A one-dimensional cluster A₂B₂ with contact forces

The real line holds two bosons A of mass 4 and two bosons B of mass 5. H = Σpᵢ²/2mᵢ + Σgᵢⱼδ(xᵢ − xⱼ) over six pairs (ħ = 1), where g(AA) = −1, g(AB) = −1 and g(BB) = −4. Is A₂B₂ stable, and where is the bottom E of its spectrum?

Decimal bounds, including those on the margin of stability, are rounded outwards (lower ones down, upper ones up). Percentages come from the printed bounds.

A pair of reduced mass μ has the cusp exp(−κ|x|), with κ = −μg: κ(AA) = 1 × 2 = 2, κ(AB) = 1 × 20/9 = 20/9 and κ(BB) = 4 × 5/2 = 10. So A₂ is bound at −½ × 2 × 1 = −1, AB is bound at −½ × 20/9 × 1 = −10/9 and B₂ is bound at −½ × 10 × 4 = −20.

Hall–Post: the internal kinetic energy is the sum of the pairs' relative ones with weights (mᵢ + mⱼ)/18, and each weight divides that pair's energy. That gives E ≥ −1/(4/9) − 4 × (10/9)/(1/2) − 20/(5/9) = −1697/36 ≥ −47.1389.

Barta: E is at least the least Hψ/ψ of any positive ψ. The product ψ of the six cusps cancels every δ, and decays in each gap at the rate a = Σκ of the pairs spanning it. With vᵢ = −∂ᵢ ln ψ/mᵢ, the four orderings up to reflection have
ordering | a | v | Hψ/ψ = −Σ½mv² | probability, rounded to sum to 1
AABB | 58/9, 80/9, 130/9 | −29/18, −11/18, −10/9, 26/9 | −841/162 − 121/162 − 250/81 − 1690/81 = −269/9 | 0.4411
ABAB | 58/9, 148/9, 130/9 | −29/18, −2, 1/2, 26/9 | −841/162 − 10 − 1/2 − 1690/81 = −329/9 | 0.2385
ABBA | 58/9, 148/9, 58/9 | −29/18, −2, 2, 29/18 | −841/162 − 10 − 10 − 841/162 = −2461/81 | 0.2672
BAAB | 130/9, 148/9, 130/9 | −26/9, −1/2, 1/2, 26/9 | −1690/81 − 1/2 − 1/2 − 1690/81 = −3461/81 | 0.0532
The least value, in BAAB, proves E ≥ −3461/81 ≥ −42.7284. The probabilities go as 1/Πa, halved for ABBA and BAAB with no separate mirror image, and averaging with their unrounded values gives E ≤ −32.2934.

The v need not be a gradient. Squaring ∂ᵢ + mᵢvᵢ proves E ≥ −max Σ½mv² whenever the separation speeds of two neighbours, before and after their exchange, add up to at least −2g: 2 for AA, 2 for AB and 8 for BB. The optimum rounds to this, with v reversed and negated in mirror images.
ordering | v | Σ½mv²
AABB | −1.76, −0.76, −0.99, 3.01 | 32.4509
ABAB | −1.73, −1.74, 0.49, 2.72 | 32.531
ABBA | −1.77, −2, 2, 1.77 | 32.5316
BAAB | −2.51, −0.5, 0.5, 2.51 | 32.5005
In AABB, for instance, AA has 2 × 1 = 2, AB has −0.23 + 2.23 = 2 with ABAB and BB has 2 × 4 = 8. Hence E ≥ −32.5316.

For an upper bound, let the rate in a gap depend freely on the two groups that it separates: a = 6.9 for A–AB₂, 14.4 for B–A₂B, 9.7 for A₂–B₂ and 16.5 for AB–AB.
ordering | probability | v | Σ½mv² | contacts Σga
AABB | 0.4270 | −1.725, −0.7, −0.94, 2.88 | 29.88 | −6.9 − 9.7 − 57.6 = −74.2
ABAB | 0.2510 | −1.725, −1.92, 0.525, 2.88 | 36.45 | −6.9 − 16.5 − 14.4 = −37.8
ABBA | 0.2619 | −1.725, −1.92, 1.92, 1.725 | 30.33 | −6.9 − 66 − 6.9 = −79.8
BAAB | 0.0601 | −2.88, −0.525, 0.525, 2.88 | 42.57 | −14.4 − 16.5 − 14.4 = −45.3
The unrounded entries give E ≤ −32.3814, and sums of 3, 8 and 24 such functions, with identical particles told apart and then symmetrized, give −32.4066, −32.4297 and −32.4337 (1.2 s).

Against E ≤ −32.4337, relative gaps are 45% for Hall–Post, 32% for Barta and 0.19% for the unrounded v, whose bound is −32.4963 (10 ms). Uncertified, the optimum's multipliers (and the trial state) give probability 0.408 (0.416) to AABB, 0.255 (0.261) to ABBA and 0.265 (0.256) to ABAB, the trial state's three likeliest orderings, while ⟨δ⟩ is 3.94 (3.94) for AA, 4.78 (4.76) for AB and 10.49 (10.47) for BB.

The same bound on the fragments gives thresholds of at least −24.5479 for A + AB₂, −21 for A₂ + B₂, at least −4.2960 for B + A₂B and −20/9 for AB + AB. So A₂B₂ is stable, by at least 7.8858, or about 24% of |E|.